Zero-point energy of GaH₂ with the exact kinetic energy

In GaH₂, let ρ₁ and ρ₂ be the vectors from the central Ga to the two H atoms, in units of 1.599 Å, and θ the angle between them. Put uᵢ = 1/|ρᵢ|, zᵢ = 1 − uᵢ and d = cos θ + 0.5. With the commonest isotopes and the centre of mass removed, in cm⁻¹,

H = −6.542(∇₁² + ∇₂²) − (0.3093∇₁ + 0.3093∇₂)² + V₁ + V₂ + 6.542(u₁² + u₂²)(1100d² − 440d³) + W,
Vᵢ = 118000zᵢ² − 38000zᵢ³ + 20000zᵢ⁶,
W = −8700z₁z₂ − 5900(z₁u₁d + z₂u₂d).

The potential was fitted to B3LYP/def2-TZVPP gradients near equilibrium, except for the sixth powers, which were added to keep each Vᵢ above most of its quadratic term. The bend had its last coefficient reduced in size, to leave it one minimum. The rounded numbers define H. Bound the lowest of its levels E₀ ≤ E₁ ≤ … with zero angular momentum and no exchange symmetry imposed. All claims are about this model, not about experiment.

Bounds, including any figure marked "at least", are rounded outwards (lower ones down, upper ones up), and the coefficients of inequalities in the safe direction. Gaps and percentages come from the printed bounds.

Three steps lead to a solvable operator below H. The term with the sum of gradients is the central Ga atom's kinetic energy, which is nonnegative and is dropped. By Sturm's theorem Vᵢ ≥ 95000zᵢ². And completing squares, −8700z₁z₂ ≥ −4350(z₁² + z₂²) and −5900zᵢuᵢd ≥ −5330zᵢ² − 250·6.542uᵢ²d².

At zero angular momentum ψ depends only on the lengths ρᵢ and on c = cos θ, and on ρ₁ρ₂ψ each −∇ᵢ² acts as −∂²/∂ρᵢ² + uᵢ²L², with L² = −∂_c(1 − c²)∂_c. What is left therefore separates, since both bonds see the same angular operator L² + 850d² − 440d³. Its lowest levels λ are at least 24.14, 72.53 and 118.67, as found in Legendre polynomials with the potential among high degrees replaced by its minimum.

Each bond is then a Kratzer problem k(−∂²/∂ρ² + λu²) + Dz², with levels D(1 − g/n²) for g = D/k and n = v + ½ + √(g + λ + ¼), v = 0, 1, …. For Ga–H, k = 6.542 and D = 95000 − 4350 − 5330 = 85320, so g ≈ 13041.9 and the lowest has n − √g ≈ 0.606735 and an energy of at least 899.41. Adding the two bonds' energies at the same λ, for quanta (v₁, v₂, angular), gives E₀ ≥ 1798.82 from (0, 0, 0), E₁ ≥ 2419.1 from (0, 0, 1), E₂ ≥ 3006.3 from (0, 0, 2) and E₃ ≥ 3250.47 from (0, 1, 0) (100 ms).

That bound on E₀ is 318 under the best upper bound below, or 15% of E₀. In the best trial state below (uncertified), the central atom's kinetic energy accounts for 16 of it, the lowered stretching curves for 169 and the cross terms for 112; the other 21 is gained by relaxing the state.

Now take ρ₁^133.5 exp(−133ρ₁) ρ₂^133.5 exp(−133ρ₂) (1 − cos θ)^21(1 + cos θ)^7 times a polynomial in ρ₁, ρ₂ and cos θ. All integrals are rational multiples of its norm (4.4 s). The Ritz energy ε is an upper bound, and with E₁ ≥ 2419.1 and the variance σ², Temple's lower bound is ε − σ²/(2419.1 − ε), provided that the denominator is positive.

degree | functions | ε | σ² | Temple's bound | gap/E₀
0 | 1 | 2125 | 11410 | 2085 | 1.9%
2 | 10 | 2120 | 5213 | 2102 | 0.85%
4 | 35 | 2117.7 | 1462 | 2112.7 | 0.24%
6 | 84 | 2117.3 | 584.9 | 2115.3 | 0.094%
8 | 165 | 2117.19 | 268.9 | 2116.28 | 0.043%
10 | 286 | 2117.15 | 135.6 | 2116.69 | 0.022%

So 2116.69 ≤ E₀ ≤ 2117.15 for GaH₂. The harmonic frequencies of this H are 1808.8, 1731.8 and 755.3, and half their sum, 2147.95, is too high by at least 30. The best state has ⟨zᵢ⟩ = 0.0113 and ⟨d⟩ = 0.0026, uncertified.

Gaps and ratios use the printed bounds unless stated. Intermediate decimals and uncertified values are each rounded from full precision, but the half sum and the gain from relaxing use the printed ones. The final lower bound is the row of degree 10.